Effective mass along ∇y from the ground state's density, in an orthorhombic lattice with space group Pnma

In the infinite continuum, H = −∇² + (∇²√ρ)/√ρ has ground state √ρ, where

ρ = 1 + 0.3 C₁ − 0.4 C₂ + 0.3 C₃
C₁ = sin y sin z
C₂ = cos x cos z
C₃ = sin 2x sin y

The coordinates are the phases of the reciprocal basis vectors, in which ∇² = ∂x² + 0.75∂y² + 1.25∂z². For small k along ∇y the lowest band is φ|k|². Bound φ = m/m*, which is also a mean-field condensate's superfluid fraction at this density.

Bounds are rounded outwards (lower ones down, upper ones up). Percentages come from the printed numbers.

For periodic u, the state √ρ exp(iκ(y + u)) has energy κ²J, where J = ⟨ρ|∇(y + u)|²⟩ is a mean over the cell. The best u is exact to order κ², so φ = min J/0.75. Subdividing the cell proves 0.27 ≤ ρ ≤ 1.73, so φ ≥ 0.27. By Cauchy–Schwarz, any conserved current also gives a lower bound. A uniform one gives φ ≥ 1/⟨1/ρ⟩ ≥ 0.89, and straight streamlines (Leggett) the mean of each line's harmonic mean, φ ≥ 0.94. At fixed y, ρ averages to 1, so no u(y) improves on φ ≤ 1.

Any u has a residual r = ∇·ρ∇(y + u), and correcting it would lower J by exactly ⟨r (−∇·ρ∇)⁻¹ r⟩. Replacing ρ there by its extremes puts the minimum between J − R/0.27 and J − R/1.73, where R = ⟨r (−∇²)⁻¹ r⟩. These nine waves are needed, with −∇²f = tf:

wave | t | mean square
f₁ = cos y sin z | 2 | 1/4
f₂ = sin 2x cos y | 4.75 | 1/4
f₃ = sin x cos y cos z | 3 | 1/8
f₄ = sin 2y | 3 | 1/2
f₅ = cos x cos y sin 2z | 6.75 | 1/8
f₆ = sin 2y cos 2z | 8 | 1/4
f₇ = sin 2x sin 2y sin z | 8.25 | 1/8
f₈ = sin 3x cos y cos z | 11 | 1/8
f₉ = cos 4x sin 2y | 19 | 1/4

∇y·∇C₁ = 0.75 f₁, ∇y·∇C₂ = 0 and ∇y·∇C₃ = 0.75 f₂. So u = 0 has r = 0.225 f₁ + 0.225 f₂ and R = 0.225²×(1/4)/2 + 0.225²×(1/4)/4.75 ≈ 0.008993, giving 0.955 ≤ φ ≤ 0.994. Next vary u in f₁ and f₂.

−∇·(C₁∇f₁) = (3/8) f₄ − f₆
−∇·(C₂∇f₁) = (13/8) f₅
−∇·(C₃∇f₁) = (11/8) f₇
−∇·(C₁∇f₂) = (11/4) f₇
−∇·(C₂∇f₂) = (11/8) f₃ + (27/8) f₈
−∇·(C₃∇f₂) = (3/8) f₄ − (19/8) f₉

With coefficients c₁ and c₂, J = 0.75 − 0.1125 c₁ − 0.1125 c₂ + 0.5 c₁² + 1.1875 c₂². Near its minimum, u = 0.11 f₁ + 0.05 f₂ has J ≈ 0.74102 and
r = 0.005 f₁ − 0.0125 f₂ + 0.0275 f₃ − 0.018 f₄ + 0.0715 f₅ + 0.033 f₆ − 0.086625 f₇ + 0.0675 f₈ + 0.035625 f₉.
Then R ≈ 0.000408 (its largest parts being 28% from f₇, 23% from f₅ and 13% from f₄), so 0.9860 ≤ φ ≤ 0.9878. The best u has the symmetry of ∇y·∇ρ, and all such waves up to a cutoff give:

symmetrized waves in u | J/0.75 ≤ | φ ≥ | φ ≤ | width/(1 − φ) | time
4 with t ≤ 4.75 | 0.9879 | 0.9863 | 0.9877 | 11% | 1 ms
10 with t ≤ 8 | 0.98771 | 0.98677 | 0.98757 | 6.4% | 0.9 ms
22 with t ≤ 13 | 0.98747 | 0.98730 | 0.98745 | 1.2% | 5 ms
49 with t ≤ 22 | 0.987420 | 0.987396 | 0.987416 | 0.16% | 2 ms
108 with t ≤ 36.75 | 0.9874123 | 0.9874096 | 0.9874119 | 0.018% | 6 ms
239 with t ≤ 62 | 0.98741137 | 0.98741119 | 0.98741134 | 0.0012% | 9 ms

So 1.01274915 ≤ m*/m ≤ 1.01274931. Second order in ρ − 1 gives 1 − 0.008993/0.75, which is provably too high, by about 4.8% of 1 − φ. Along ∇x, φ lies in [0.9605, 0.9606], so that direction is heavier. Along ∇z, φ lies in [0.9620, 0.9621], so that direction is heavier.

Changing the modulation gives:

ρ | second order | certified φ
1 + 0.15 C₁ − 0.2 C₂ + 0.15 C₃ | 0.9970 | [0.9969, 0.9970]
1 − 0.4 C₂ + 0.3 C₃ | 0.9964 | [0.9963, 0.9964]
1 + 0.3 C₁ + 0.3 C₃ | 0.9880 | [0.9876, 0.9877]
1 + 0.3 C₁ − 0.4 C₂ | 0.9916 | [0.9913, 0.9914]